Two-electron density-matrix bounds for FBP⁻, (12e, 10o)

The model geometry is linear, with these bond lengths in Å: B–F 1.34; B–P 1.69. H is the Coulomb Hamiltonian of 12 electrons in the 10 natural orbitals of a ¹A₁ CASSCF/def2-SVP solution, with 9 inner orbitals (7 a₁, 1 b₁, 1 b₂) kept full. This finite model is defined by its integrals in double precision, and its lower bounds say nothing about the continuum.

Orbitals (C2v labels; main atomic weights):
1 (b₁), 2 (b₂): F 2pπ
3 (a₁): σ(B–F); F 2p 73%, B 2s 13%
4 (a₁): σ(B–P); P 3p 55%, B 2s 21%
5 (b₁), 6 (b₂): π(B–P); P 3p 67%, B 2p 30%
7 (b₁), 8 (b₂): π*(B–P); B 2p 61%, P 3p 31%
9 (a₁): σ*(B–F, B–P); B 2s 53%, P 3p 23%
10 (a₁): σ*(B–F, B–P); B 2p 39%, P 3p 13%, non-valence 29%

The determinant Φ with occupations |2222220000⟩ lies at −464.6734 hartree. E is H's lowest singlet eigenvalue, in millihartree (mEh) from there, and −E will be called the correlation energy. How closely does each positivity condition bound E, and what does it forbid?

Energy bounds are rounded outwards (lower ones down, upper ones up). The gaps and percentages that follow come from the printed numbers, and are rounded down where marked ≥.

⟨H⟩ is linear in the one- and two-electron density matrices (the moments), so its minimum under conditions that every state obeys is a lower bound, here certified in interval arithmetic. The minimizing moments are called the optimum. With annihilators a, occupations n = a†a and their total N, ⟨B†B⟩ ≥ 0 for any linear combination B of monomials aa (D), a†a† (Q) or a†a (G). For aaa (T1) or a†aa (T2), the three-electron terms cancel in ⟨B†B + BB†⟩ ≥ 0. The moments are spin-invariant, and obey the sum rules ⟨X(N − 12)⟩ = ⟨XS_z⟩ = 0 for X = 1 or a†a. So the 12 electrons form 21 singlet and 45 triplet pairs, and the 8 holes 10 and 18. The 755 distinct moments fill blocks of these sizes.
operators | A₁ | A₂ | B₁ | B₂
D, Q, spin 0 | 22 | 9 | 12 | 12
D, Q, spin 1 | 12 | 9 | 12 | 12
G, spin 0 | 34 | 18 | 24 | 24
G, spin 1 | 34 | 18 | 24 | 24
T1, spin 1/2 | 92 | 72 | 83 | 83
T1, spin 3/2 | 28 | 36 | 28 | 28
T2, spin 1/2 | 280 | 216 | 252 | 252
T2, spin 3/2 | 120 | 108 | 111 | 111

H couples Φ by V = 123 mEh to a function with occupations |2222111100⟩ that lies Δ = 807 above it, so those two alone reach about Δ/2 − √(V² + Δ²/4) = −18. Full CI (3,588 ¹A₁ functions) gives a state Ψ with the leading weights |2222220000⟩ 0.930, |2222111100⟩ 0.012, |2222022000⟩ 0.0078, |2222200200⟩ 0.0078, |2221121010⟩ 0.0060, |2221210110⟩ 0.0060 and occupations 1.991, 1.991, 1.980, 1.973, 1.960, 1.960, 0.050, 0.050, 0.031, 0.015. Ψ proves E ≤ −106.280 and is numerically exact, so a lower bound's gap to that is its own slack. Among cheaper upper bounds, CISD (97 functions) gives −97.2, CISDT (473 functions) gives −101.2 and CISDTQ (1,435 functions) gives −105.91.

In the ladder, Pauli caps each spin orbital at one electron. An eigenvalue is the least value of a condition's mean square over B with coefficients of norm 1, and the last column has those below −10⁻⁵ of the next two conditions, at each optimum.
conditions | E ≥ | gap | gap over −E | seconds | eigenvalues
D | −15031 | 14924.72 | 14043% | 0.4 | Q −5.0, G −30
D+Pauli | −12462 | 12355.72 | 11626% | 0.4 | Q −1.0, G −10
DQ | −664 | 557.72 | 525% | 0.3 | G −1.4, T1 −0.37
DG | −133.6 | 27.32 | 26% | 0.5 | Q −0.048, T1 −0.042
DQG | −117.29 | 11.01 | 10% | 0.5 | T1 −0.0057, T2 −0.0093
DQG+T1 | −112.44 | 6.16 | 5.8% | 1.5 | T2 −0.0043
DQG+T2 | −106.873 | 0.593 | 0.56% | 11 | –
DQG+T1+T2 | −106.873 | 0.593 | 0.56% | 12 | –

D alone lets orbital 4 [σ(B–P)] hold 5.41 electrons, and Pauli closes 17% of the D gap.

The D+Pauli optimum violates Q, for example on orbital 4 [σ(B–P)]. For B = a†₄↑a†₄↓, B†B = (1−n₄↑)(1−n₄↓) = 1 − n₄↑ − n₄↓ + n₄↑n₄↓ has the mean 0.004 in Ψ, but −0.911 in that optimum. In all, Q closes 95% of the D+Pauli gap. Imposing this inequality alone gives E ≥ −12424, or 0.3% of the gain from Q.

The DQ optimum violates G, for example on orbitals 7, 8 [π*(B–P)]. Take B₁ = a†₈↑a₇↓ and B₂ = a†₇↑a₈↓.
rounded mean of | Ψ | DQ
B₁†B₁ = n₇↓(1−n₈↑) = n₇↓ − n₇↓n₈↑ | 0.019 | −0.039
B₂†B₂ = (1−n₇↑)n₈↓ = n₈↓ − n₇↑n₈↓ | 0.019 | −0.039
B₁†B₂ = a†₇↓a₈↑a†₇↑a₈↓ = −a†₇↑a†₇↓a₈↓a₈↑ | −0.003 | −0.229
The last column's −0.039 for B₁ is already impossible, and the cross term makes it worse. For B = B₁ + B₂, ⟨B†B⟩ = −0.039 − 0.039 − 2×0.229 = −0.536, against 0.032 in Ψ. In all, G closes 98% of the DQ gap. Imposing this 2×2 block alone gives E ≥ −660, or 0.7% of the gain from G. All of G on these 2 orbitals gives E ≥ −653, or 2.0% of that gain.

The DG optimum violates Q, for example on orbitals 5 [π(B–P)] and 7 [π*(B–P)]. Take B₁ = a†₇↑a†₇↓ and B₂ = a†₅↑a†₅↓.
rounded mean of | Ψ | DG
B₁†B₁ = (1−n₇↑)(1−n₇↓) = 1 − n₇↑ − n₇↓ + n₇↑n₇↓ | 0.961 | 0.957
B₂†B₂ = (1−n₅↑)(1−n₅↓) = 1 − n₅↑ − n₅↓ + n₅↑n₅↓ | 0.009 | 0.007
B₁†B₂ = a₇↓a₇↑a†₅↑a†₅↓ = a†₅↑a†₅↓a₇↓a₇↑ | −0.089 | −0.114
In the last column the cross term's size exceeds the Cauchy–Schwarz limit √(0.957×0.007) = 0.082. For B = B₁ + 6B₂, ⟨B†B⟩ = 0.957 + 36×0.007 − 12×0.114 = −0.159, against 0.217 in Ψ. In all, Q closes 60% of the DG gap. Imposing this 2×2 block alone gains next to nothing. All of Q on these 2 orbitals gains next to nothing.

The DQG optimum violates T1, for example on orbitals 3 [σ(B–F)], 4 [σ(B–P)] and 9, 10 [σ*(B–F, B–P)]. Take B₁ = a₁₀↑a₉↑a₃↑ and B₂ = a₁₀↑a₉↑a₄↑ (braces are anticommutators).
rounded mean of | Ψ | DQG
{B₁†, B₁} = n₃↑n₉↑n₁₀↑ + (1−n₃↑)(1−n₉↑)(1−n₁₀↑) = 1 − n₃↑ − n₉↑ − n₁₀↑ + n₃↑n₉↑ + n₃↑n₁₀↑ + n₉↑n₁₀↑ | 0.0008 | 0.0005
{B₂†, B₂} = n₄↑n₉↑n₁₀↑ + (1−n₄↑)(1−n₉↑)(1−n₁₀↑) | 0.0019 | −0.0003
{B₁†, B₂} = [n₉↑n₁₀↑ − (1−n₉↑)(1−n₁₀↑)]a†₃↑a₄↑ = −(1 − n₉↑ − n₁₀↑)a†₃↑a₄↑ | −0.0011 | −0.0018
The last column's −0.0003 for B₂ is already impossible, and the cross term makes it worse. For B = B₁ + B₂, ⟨B†B + BB†⟩ = 0.0005 − 0.0003 − 2×0.0018 = −0.0034, against 0.0005 in Ψ. In all, T1 closes 44% of the DQG gap. Imposing this 2×2 block alone gives E ≥ −117.09, or 4.1% of the gain from T1. All of T1 on these 4 orbitals gives E ≥ −116.75, or 11% of that gain.

The DQG optimum violates T2, for example on orbitals 4 [σ(B–P)] and 9, 10 [σ*(B–F, B–P)]. Take B₁ = a†₉↓a₉↑a₄↑ and B₂ = a†₉↓a₁₀↑a₄↑.
rounded mean of | Ψ | DQG
{B₁†, B₁} = n₄↑n₉↑(1−n₉↓) + (1−n₄↑)(1−n₉↑)n₉↓ = n₉↓ + n₄↑n₉↑ − n₄↑n₉↓ − n₉↑n₉↓ | 0.0057 | 0.0047
{B₂†, B₂} = n₄↑(1−n₉↓)n₁₀↑ + (1−n₄↑)n₉↓(1−n₁₀↑) | 0.0052 | 0.0034
{B₁†, B₂} = [n₄↑(1−n₉↓) − (1−n₄↑)n₉↓]a†₉↑a₁₀↑ = (n₄↑ − n₉↓)a†₉↑a₁₀↑ | −0.0036 | −0.0050
In the last column the cross term's size exceeds the Cauchy–Schwarz limit √(0.0047×0.0034) = 0.0040. For B = B₁ + B₂, ⟨B†B + BB†⟩ = 0.0047 + 0.0034 − 2×0.0050 = −0.0019, against 0.0037 in Ψ. In all, T2 closes 95% of the DQG gap. Imposing this 2×2 block alone gives E ≥ −117.27, or 0.2% of the gain from T2. All of T2 on these 3 orbitals gives E ≥ −117.21, or 0.8% of that gain.

The DQG+T1 optimum violates T2, for example on orbitals 2 [F 2pπ], 5, 6 [π(B–P)] and 7, 8 [π*(B–P)]. Take B₁ = a†₇↓a₆↑a₂↑, B₂ = a†₅↓a₆↑a₂↑ and B₃ = a†₅↓a₈↑a₂↑.
rounded mean of | Ψ | DQG+T1
{B₁†, B₁} = n₂↑n₆↑(1−n₇↓) + (1−n₂↑)(1−n₆↑)n₇↓ = n₇↓ + n₂↑n₆↑ − n₂↑n₇↓ − n₆↑n₇↓ | 0.95611 | 0.95302
{B₂†, B₂} = n₂↑(1−n₅↓)n₆↑ + (1−n₂↑)n₅↓(1−n₆↑) | 0.01501 | 0.01626
{B₃†, B₃} = n₂↑(1−n₅↓)n₈↑ + (1−n₂↑)n₅↓(1−n₈↑) | 0.00518 | 0.00480
{B₁†, B₂} = −[n₂↑n₆↑ − (1−n₂↑)(1−n₆↑)]a†₅↓a₇↓ = (1 − n₂↑ − n₆↑)a†₅↓a₇↓ | 0.00188 | 0.00218
{B₁†, B₃} = −[n₂↑ + (1−n₂↑)]a†₅↓a†₆↑a₈↑a₇↓ = −a†₅↓a†₆↑a₈↑a₇↓ | 0.06314 | 0.06740
{B₂†, B₃} = [n₂↑(1−n₅↓) − (1−n₂↑)n₅↓]a†₆↑a₈↑ = (n₂↑ − n₅↓)a†₆↑a₈↑ | 0.00214 | 0.00250
For B = B₁ + 2B₂ − 13B₃, the last column gives ⟨B†B + BB†⟩ = 0.95302 + 4×0.01626 + 169×0.00480 + 4×0.00218 − 26×0.06740 − 52×0.00250 = −0.04442, against 0.14617 in Ψ. In all, T2 closes 90% of the DQG+T1 gap. Imposing this 3×3 block alone gains next to nothing. All of T2 on these 5 orbitals gives E ≥ −112.39, or 0.9% of the gain from T2.

The optima's moments, here and above, are uncertified. In this selection, n with no arrow counts both spins, and S is an orbital's spin.
rounded mean of | Ψ | DQG+T1+T2 | DQG+T1 | DQG | DQ
n₁, n₂ | 1.991 | 1.991 | 1.988 | 1.988 | 1.627
n₃ | 1.980 | 1.980 | 1.979 | 1.977 | 1.742
n₄ | 1.973 | 1.972 | 1.972 | 1.969 | 1.527
n₅, n₆ | 1.960 | 1.959 | 1.954 | 1.953 | 1.524
n₇, n₈ | 0.050 | 0.051 | 0.056 | 0.058 | 0.639
n₉ | 0.031 | 0.031 | 0.035 | 0.037 | 0.902
n₁₀ | 0.015 | 0.016 | 0.017 | 0.018 | 0.249
a†₇↑a†₇↓a₅↓a₅↑ | −0.089 | −0.090 | −0.096 | −0.099 | −0.313
a†₉↑a†₉↓a₄↓a₄↑ | −0.040 | −0.041 | −0.038 | −0.041 | −0.082
a†₉↑a†₉↓a₃↓a₃↑ | −0.036 | −0.037 | −0.035 | −0.029 | 0.035
S₅·S₇ | −0.014 | −0.014 | −0.014 | −0.012 | 0.006
S₄·S₉ | −0.008 | −0.008 | −0.009 | −0.009 | 0.007

So −106.873 ≤ E ≤ −106.280. CISD provably holds at least 97.2/117.29 ≥ 82.8% of the correlation energy by DQG, and 97.2/106.873 ≥ 90.9% by DQG+T1+T2.